Temple and Schur bounds for Mn₄ as a centred triangle

Sites 1, 3 are Mn⁴⁺ (s = 3/2); sites 2, 4 are Mn³⁺ (s = 2). H = Σ J Sᵢ·Sⱼ over 6 bonds (model values, cm⁻¹):
J = 60 on 3–4
J = 40 on 2–3
J = 30 on 1–2, 1–4
J = 20 on 2–4
J = −11 on 1–3
Bound E(S), the lowest energy of total spin S, and find the ground state's spin.

Bounds are rounded outwards (lower ones down, upper ones up), and the squared elements w and the terms of Schur's sum are rounded up. Errors and differences come from the printed numbers.

With S(…) summing spins, H is H₀ = −11 S₁·S₃ + 20 S₂·S₄ + 30 S(1,3)·S(2,4) plus V = 10 S₂·S₃ + 30 S₃·S₄. If S(1,3) and S(2,4) have spins a and b, H₀ has Kambe's levels ε = −20.5 a(a+1) − 5 b(b+1) + 15 S(S+1) − 78.75. Piece by piece,
  10 S₃·S(2,4) ≥ −10×(3/2)×(4 + 1) = −75
  20 S₃·S₄ ≥ −20×(3/2)×(2 + 1) = −90
Pairs in several pieces get their full J: 20 + 10 = 30 on 3–4. So V ≥ −75 − 90 = −165.

By Weyl, a sector's nth level is at least its nth ε − 165; ρ is this bound for n = 2. Its first Kambe state has ⟨H⟩ = η ≥ E, where each bond of V adds J × projection factors × the dot product of the groups it joins. V's squared elements w to other states follow from 6j symbols, and only nonzero ones are listed. Temple gives E ≥ η − Σw/(ρ − η) if η < ρ. The Schur complement gives E ≥ L if L < ρ and Σ w/(ε − 165 − L) ≤ η − L.

S = 1, 10 multiplets: (a, b) = (3, 4) at ε = −394.75, (3, 3) at −354.75, (3, 2) at −324.75, (2, 3) at −231.75, …
  η = −394.75 + 10×(1/2)×(1/2)×(−15) + 30×(1/2)×(1/2)×(−15) = −544.75, and ρ = −519.75.
  To (3, 3) at −354.75: w = (10 − 30)²×27/112 < 96.43
  To (2, 3) at −231.75: w = (10 − 30)²×27/28 < 385.8
  Temple: E ≥ −544.75 − 482.23/25 ≥ −564.04, worse than Weyl's −559.75.
  Schur: L = −550.41 works, as 96.43/30.66 + 385.8/153.66 ≤ 3.146 + 2.511 = 5.657 ≤ 5.66.

S = 0, 4 multiplets: (a, b) = (3, 3) at ε = −384.75, (2, 2) at −231.75, (1, 1) at −129.75, (0, 0) at −78.75.
  η = −384.75 + 10×(1/2)×(1/2)×(−12) + 30×(1/2)×(1/2)×(−12) = −504.75, and ρ = −396.75.
  To (2, 2) at −231.75: w = (10 − 30)²×9/5 = 720
  Temple: E ≥ −504.75 − 720/108 ≥ −511.42.
  Schur: L = −511.05 works, as 720/114.3 ≤ 6.3 ≤ 6.3.

Diagonalization certifies −547.2778 ≤ E(1) ≤ −547.2777. Errors from that upper end, relative to η − E ≈ −544.75 + 547.2777 = 2.5277, with Schur and Ritz keeping the lowest Kambe states exactly:
  Weyl: ≥ −559.75 (493%)
  Temple: ≥ −564.04 (663%)
  1 state: ≥ −550.41 (124%), ≤ −544.75 (100%)
  2 states: ≥ −548.02 (29%), ≤ −545.93 (53%)
  3 states: ≥ −547.99 (28%), ≤ −545.96 (52%)
  5 states: ≥ −547.2849 (0.28%), ≤ −547.264 (0.54%)
  9 states: ≥ −547.2778 (<0.01%), ≤ −547.2776 (<0.01%)
Second-order perturbation theory, −544.75 − 96.43/40 − 385.8/163 ≈ −549.53, is too low by 89% of η − E.

For other spins Weyl gives E(2) ≥ −499.75 from (3, 4), E(3) ≥ −409.75 from (3, 4), E(4) ≥ −289.75 from (3, 4), and no less for the rest. So S = 1 is lowest, by between −511.05 + 547.2777 = 36.2277 and −504.75 + 547.2778 = 42.5278 cm⁻¹.